Local energies for the spin-3/2 XXZ model on an open chain of three sites

The bonds ⟨ij⟩ are 1–2, 2–3. H = Σ J [SᵢˣSⱼˣ + SᵢʸSⱼʸ + Δ SᵢᶻSⱼᶻ], in the sector whose total Sᶻ is N below its maximum. Enclose the lowest eigenvalue E₀ for
  (a) N = 4; J = 4; Δ = 1
  (b) N = 4; J = 4; Δ = 3
  (c) N = 4; J = 4; Δ = −2

Bounds are rounded outwards (lower ones down, upper ones up). Percentages come from the rounded numbers as printed.

(a) Turn site 2 by π about z, which reverses the sign of the transverse terms (Marshall). Label each site by its number m of steps down from Sᶻ = 3/2, and write each coefficient as ψ times the root of the product of the binomial coefficients C(3, m). No off-diagonal element is positive, so by Perron–Frobenius some ground state is nonnegative and has every symmetry. Up to the site permutation (1 3), the amplitudes (with their weights) are ψ₁ on 310 (6), ψ₂ on 301 (6), ψ₃ on 220 (18), ψ₄ on 211 (54), ψ₅ on 202 (9), ψ₆ on 130 (6), ψ₇ on 121 (27). The weight w counts the configurations that share an amplitude, times that product. H is symmetric for the squared norm Σ wψ², and ⟨H⟩ = Σ wψ(Hψ)/Σ wψ². On the amplitudes, H acts as
  (Hψ)₁ = −6ψ₂ − 12ψ₃
  (Hψ)₂ = −6ψ₁ − 6ψ₂ − 18ψ₄
  (Hψ)₃ = −4ψ₁ − 2ψ₃ − 12ψ₄ − 4ψ₆
  (Hψ)₄ = −2ψ₂ − 4ψ₃ − 4ψ₅ − 8ψ₇
  (Hψ)₅ = −24ψ₄ − 6ψ₅
  (Hψ)₆ = −12ψ₃ − 12ψ₆ − 18ψ₇
  (Hψ)₇ = −16ψ₄ − 4ψ₆ − 2ψ₇
The row sums are −18, −30, −22, −18, −30, −42, −22, so E₀ ≥ −42 (Gershgorin).

For any positive ψ, the lowest level is a weighted average of the entry-by-entry ratios Hψ/ψ, as the overlap of ψ with that nonnegative ground state shows. So the least ratio is a lower bound (Barta), while ⟨H⟩ is an upper bound. ψ = (1, 2, 1, 1, 2, 2, 1) gives Hψ = (−24, −36, −26, −24, −36, −54, −26), with ratios −24, −18, −26, −24, −18, −27, −26. The least gives E₀ ≥ −27, and ⟨H⟩ = (−144 − 432 − 468 − 1296 − 648 − 648 − 702)/(6 + 24 + 18 + 54 + 36 + 24 + 27) = −482/21 ≤ −22.9523.

ψ = (3, 4, 4, 3, 4, 10, 4) gives Hψ = (−72, −96, −96, −72, −96, −240, −96), and the ratios are all equal, so E₀ = −24.

(b) Now
  (Hψ)₁ = −6ψ₂ − 12ψ₃
  (Hψ)₂ = −6ψ₁ − 18ψ₂ − 18ψ₄
  (Hψ)₃ = −4ψ₁ − 6ψ₃ − 12ψ₄ − 4ψ₆
  (Hψ)₄ = −2ψ₂ − 4ψ₃ − 4ψ₅ − 8ψ₇
  (Hψ)₅ = −24ψ₄ − 18ψ₅
  (Hψ)₆ = −12ψ₃ − 36ψ₆ − 18ψ₇
  (Hψ)₇ = −16ψ₄ − 4ψ₆ − 6ψ₇
The row sums are −18, −42, −26, −18, −42, −66, −26, so E₀ ≥ −66.

ψ = (1, 1, 1, 1, 1, 5, 1) gives Hψ = (−18, −42, −42, −18, −42, −210, −42), with ratios −18, −42, −42, −18, −42, −42, −42. The least gives E₀ ≥ −42, and ⟨H⟩ = (−108 − 252 − 756 − 972 − 378 − 6300 − 1134)/(6 + 6 + 18 + 54 + 9 + 150 + 27) = −110/3 ≤ −36.6666.

ψ = (1, 2, 2, 1, 2, 13, 2) gives Hψ = (−36, −60, −80, −36, −60, −528, −80), with ratios of about −36, −30, −40, −36, −30, −40.62, −40. The least gives E₀ ≥ −528/13 ≥ −40.6154, and ⟨H⟩ = (−216 − 720 − 2880 − 1944 − 1080 − 41184 − 4320)/(6 + 24 + 72 + 54 + 36 + 1014 + 108) = −2908/73 ≤ −39.8356.

ψ = (3, 4, 8, 3, 4, 56, 8) gives Hψ = (−120, −144, −320, −120, −144, −2256, −320), with ratios of about −40, −36, −40, −40, −36, −40.29, −40. The least gives E₀ ≥ −282/7 ≥ −40.2858, and ⟨H⟩ = (−2160 − 3456 − 46080 − 19440 − 5184 − 758016 − 69120)/(54 + 96 + 1152 + 486 + 144 + 18816 + 1728) ≤ −40.1964.

Hence −40.2858 ≤ E₀ ≤ −40.1964, a gap of 2.1% of the trial energy's depth below the best unsymmetrized configuration (at −36). Numerically (uncertified) E₀ ≈ −40.2083, so the lower bound has 87% of the slack.

(c) Now
  (Hψ)₁ = −6ψ₂ − 12ψ₃
  (Hψ)₂ = −6ψ₁ + 12ψ₂ − 18ψ₄
  (Hψ)₃ = −4ψ₁ + 4ψ₃ − 12ψ₄ − 4ψ₆
  (Hψ)₄ = −2ψ₂ − 4ψ₃ − 4ψ₅ − 8ψ₇
  (Hψ)₅ = −24ψ₄ + 12ψ₅
  (Hψ)₆ = −12ψ₃ + 24ψ₆ − 18ψ₇
  (Hψ)₇ = −16ψ₄ − 4ψ₆ + 4ψ₇
The row sums are −18, −12, −16, −18, −12, −6, −16, so E₀ ≥ −18.

ψ = (6, 5, 6, 6, 5, 5, 6) gives Hψ = (−102, −84, −92, −102, −84, −60, −92), with ratios of about −17, −16.8, −15.33, −17, −16.8, −12, −15.33. The least gives E₀ ≥ −17, and ⟨H⟩ = (−3672 − 2520 − 9936 − 33048 − 3780 − 1800 − 14904)/(216 + 150 + 648 + 1944 + 225 + 150 + 972) = −4644/287 ≤ −16.1811.

ψ = (14, 12, 13, 14, 12, 10, 13) gives Hψ = (−228, −192, −212, −228, −192, −150, −212), with ratios of about −16.29, −16, −16.31, −16.29, −16, −15, −16.31. The least gives E₀ ≥ −212/13 ≥ −16.3077, and ⟨H⟩ = (−19152 − 13824 − 49608 − 172368 − 20736 − 9000 − 74412)/(1176 + 864 + 3042 + 10584 + 1296 + 600 + 4563) = −4788/295 ≤ −16.2305.

ψ = (68, 58, 63, 68, 58, 47, 63) gives Hψ = (−1104, −936, −1024, −1104, −936, −762, −1024), with ratios of about −16.24, −16.14, −16.25, −16.24, −16.14, −16.21, −16.25. The least gives E₀ ≥ −1024/63 ≥ −16.2540, and ⟨H⟩ = (−450432 − 325728 − 1161216 − 4053888 − 488592 − 214884 − 1741824)/(27744 + 20184 + 71442 + 249696 + 30276 + 13254 + 107163) ≤ −16.2316.

Hence −16.2540 ≤ E₀ ≤ −16.2316, a gap of 0.14% of the trial energy's depth below the best unsymmetrized configuration (at 0). Numerically E₀ ≈ −16.2317, so the lower bound has over 99% of the slack.